Ground-state phase diagram of the hard-core lattice gas on the square-kagome lattice

The infinite square-kagome lattice has sites (−1,−1), (1,−1), (−1,1), (1,1) of type A and (3,0), (0,3) of type B, repeated with periods (6,0) and (0,6), with metric R² = x² + y². Each site has an occupation n = 0 or 1, and H = Σ V nᵢnⱼ − Σ μ nᵢ, counting each pair once, with couplings labelled by symmetry class. No two particles may form a pair of class 1, 2, 3 or 4.

class | R² | example | pairs per site
1 | 4 | (−1,1) to (1,1), A–A | 2/3
2 | 5 | (1,1) to (3,0), A–B | 4/3
3 | 8 | (−1,−1) to (1,1), A–A | 1/3
4 | 16 | (1,1) to (5,1), A–A | 2/3
6 | 18 | (3,0) to (0,3), B–B | 2/3

Bound the ground-state energy per site, E₀, for all real V₆, μ_A and μ_B.

With spatial averages θ = ⟨n⟩ and P = ⟨nᵢnⱼ⟩, the energy per site is E = −(2/3)μ_A θ_A − (1/3)μ_B θ_B + (2/3)V₆P₆. An inequality that holds in every state of a small cluster can be averaged over all the cluster's symmetry images. That makes it a linear constraint on these moments in any configuration, periodic or not. Below, a, b, c, … are the values on a cluster's sites, in order, and brackets give the classes of their pairs.

On the pair a (3,0), b (0,3) [types BB; in class 6], L₁ = ⟨b(1−a)⟩ = θ_B − P₆ ≥ 0.
On the triangle a (3,0), b (1,1), c (0,3) [types BAB; ab, bc excluded; ac in class 6], the integer N = a+b+c has ⟨N⟩ = θ_A + 2θ_B and ⟨N²⟩ = θ_A + 2θ_B + 2P₆, so (N−1)(N−2) ≥ 0 gives L₂ = 1 − θ_A − 2θ_B + P₆ ≥ 0.
On the square a (−1,−1), b (1,−1), c (−1,1), d (1,1) [types AAAA; all pairs excluded], only one particle fits, so L₃ = 1 − 4θ_A ≥ 0.
On a (−1,−1), b (1,−1), c (3,0), d (−1,1), e (1,1), f (0,3) [types AABAAB; ab, ad, ae, bc, bd, be, ce, de, df, ef excluded; ac, af, bf, cd in a further class 5, with R² = 17; cf in 6], L₄ = ⟨(1−b)(1−c)(1−d)(1−e)(1−f) + a(1−c)(1−f) + cf(1−a)⟩ = 1 − 2θ_A − 2θ_B + 2P₆ ≥ 0.
On the sites of L₄, ⟨2c(1−d)(1−f) + 2f(1−b)(1−c) + (1−a)(1−b)(1−d)(1−e)(1−f) + (1−a)(1−b)(1−c)(1−d)(1−e)⟩ = 2 − 8θ_A + 2θ_B − 4P₆, so L₅ = 1 − 4θ_A + θ_B − 2P₆ ≥ 0.

These, with the obvious θ_A ≥ 0 and P₆ ≥ 0, enclose a polytope with 6 vertices. As E is linear, its least value at a vertex bounds E₀ from below.

vertex | k with Lₖ = 0 | θ_A | θ_B | P₆ | E
I | 1, 3, 5 | 1/4 | 0 | 0 | −μ_A/6
II | 1, 2, 5 | 0 | 1 | 1 | (2V₆ − μ_B)/3
III | 2, 4 | 0 | 1/2 | 0 | −μ_B/6
IV | 1 | 0 | 0 | 0 | 0
V | 2, 3, 4, 5 | 1/4 | 1/2 | 1/4 | (V₆ − μ_A − μ_B)/6
VI | 3, 4 | 1/4 | 1/4 | 0 | (−2μ_A − μ_B)/12

Periodic structures realize these:
I: particles only where x + y ≡ 1 mod 3 (6-site cell).
II: vacancies on type A and particles on type B.
III: particles only where y ≡ 0 mod 2 (6-site cell).
IV: the empty lattice.
V: particles only where x − y ≡ 2, 4, 9 mod 12 (12-site cell).
VI: particles only at (1,−1), (−3,0), (5,1), with periods (6,6), (6,−6) (12-site cell).

As all 6 are realized, the bound is always exact. A realized vertex is a ground state wherever no adjacent vertex (in brackets) is lower:
I: 4V₆ + μ_A ≥ 2μ_B (II), μ_A ≥ 0 (IV), V₆ ≥ μ_B (V), μ_B ≤ 0 (VI).
II: 2μ_B ≥ 4V₆ + μ_A (I), μ_B ≥ 4V₆ (III), μ_B ≥ 2V₆ (IV), μ_B ≥ 3V₆ + μ_A (V).
III: 4V₆ ≥ μ_B (II), μ_B ≥ 0 (IV), V₆ ≥ μ_A (V), μ_B ≥ 2μ_A (VI).
IV: μ_A ≤ 0 (I), 2V₆ ≥ μ_B (II), μ_B ≤ 0 (III).
V: μ_B ≥ V₆ (I), 3V₆ + μ_A ≥ μ_B (II), μ_A ≥ V₆ (III), μ_B ≥ 2V₆ (VI).
VI: μ_B ≥ 0 (I), 2μ_A ≥ μ_B (III), 2V₆ ≥ μ_B (V).

The last table starts from the box in which each moment has its own range, and admits the Lₖ by cluster size. It counts the region's vertices and those that a structure realizes. The searches whose results were kept took 0.1 s, with candidate clusters and inequalities already listed.

inequalities | vertices | realized | relative volume
none | 8 | 2 | 25.6
up to 2 sites | 6 | 2 | 12.8
up to 3 sites | 4 | 3 | 2.13
up to 4 sites | 6 | 4 | 1.23
up to 6 sites | 6 | 6 | 1.00